12 repelling beads joined by 15 springs

Classical beads a to l move in a plane. Each of the springs ab, al, bc, bl, cd, de, df, ef, fg, gh, hi, hj, ij, jk, kl has the energy r²/2, and each of the 66 pairs of beads adds −ln r, r being their distance. Springs can cross. Enclose the lowest energy E₀.

Bounds are rounded outwards (lower ones down, upper ones up), the best c down, and energies in other dimensions up. Gaps come from the printed bounds.

For any w > 0, −ln r ≥ m(w) − wr²/2 with m = (1 + ln w)/2, and equality at w = 1/r². Giving each pair a weight w leaves Σ m(w) plus a quadratic form in the positions, with the matrix Ω = L − L(w), where L is the springs' graph Laplacian and L(w) that of the weights. So Ω ⪰ 0 proves E₀ ≥ Σ m(w).

Equal weights. The degrees are 2, 3, 2, 3, 2, 3, 2, 3, 2, 3, 2, 3, and det(λ − L) = λ(λ − 2)(λ − 4)²(λ⁴ − 10λ³ + 32λ² − 35λ + 9)². Its lowest nonzero root, 0.3663, must cover the eigenvalue 12w of L(w), so w = 0.03052 (rounded down) and E₀ ≥ −82.15.

Paths. There are 15, 15, 15, 18, 3 pairs at graph distances D = 1, 2, 3, 4, 5. Try w = c/D². By Cauchy–Schwarz a pair's r² is at most D times the sum of r² along a shortest path, so it loads each spring there by c/D, shared equally among such paths. The loads, divided by c, are
bc cd fg gh jk kl: 1 + 3/2 + 5/3 + 7/4 + (3/2)/5 = 6.2167
bl df hj: 1 + 2/2 + 3/3 + 6/4 + 1/5 = 4.7
ab al de ef hi ij: 1 + 1/2 + 1/3 + 2/4 + (1/2)/5 = 2.4333
Loads up to 1 keep Ω ⪰ 0, so c ≈ 0.1609. The unrounded c gives m ≈ −0.4136, −1.1068, −1.5122, −1.7999, −2.0231 and E₀ ≥ −83.96. Testing Ω directly allows c = 0.2356, for −71.37.

Free weights. E is convex in the Gram matrix of the beads, so its minimum in 11 dimensions is easy to find, and its unrounded distances give the best w, here rounded down.
pairs | D | r | w | m
ab al de ef hi ij | 1 | 1.467 | 0.464 | 0.11606
bc cd fg gh jk kl | 1 | 2.656 | 0.141 | −0.47950
bl df hj | 1 | 1.893 | 0.279 | −0.13827
ac ak ce eg gi ik | 2 | 4.122 | 0.0588 | −0.91681
bd fh jl | 2 | 5.158 | 0.0375 | −1.14171
bk cf cl dg gj hk | 2 | 4.196 | 0.0568 | −0.93411
ad aj be eh fi il | 3 | 6.607 | 0.0229 | −1.38831
bf bj dh dl fj hl | 3 | 6.320 | 0.025 | −1.34444
cg ck gk | 3 | 5.574 | 0.0321 | −1.21945
ae ai ei | 4 | 8.046 | 0.0154 | −1.58669
af ah bi di ej el | 4 | 7.674 | 0.0169 | −1.54022
bg ch cj dk fk gl | 4 | 6.808 | 0.0215 | −1.41985
bh dj fl | 4 | 7.050 | 0.0201 | −1.45352
ag ci ek | 5 | 7.864 | 0.0161 | −1.56447
Ω has the diagonal 0.828, 1.89, 1.364, 1.89, 0.828, 1.89, 1.364, 1.89, 0.828, 1.89, 1.364, 1.89, and exact elimination finds only the positive pivots 0.828, 1.54, 0.923, 1.14, 0.627, 0.448, 0.292, 0.227, 0.600, 0.04, 0.01. So E₀ ≥ −68.756. Weights of 14 digits (0.01 s) give −68.683326, and with the best of 150 descents in 2D,
−68.683326 ≤ E₀ ≤ −68.683325.

Relative to the spring energy, which the virial theorem fixes at 33, the gap is 41% with equal weights, 46% with paths, 8.1% with the best c and under 0.0001% with free weights. The relaxed optimum spans 2 dimensions (numerically), with Σx² = 87.9, 87.9 along its principal axes. In 1D the best found is −46.917.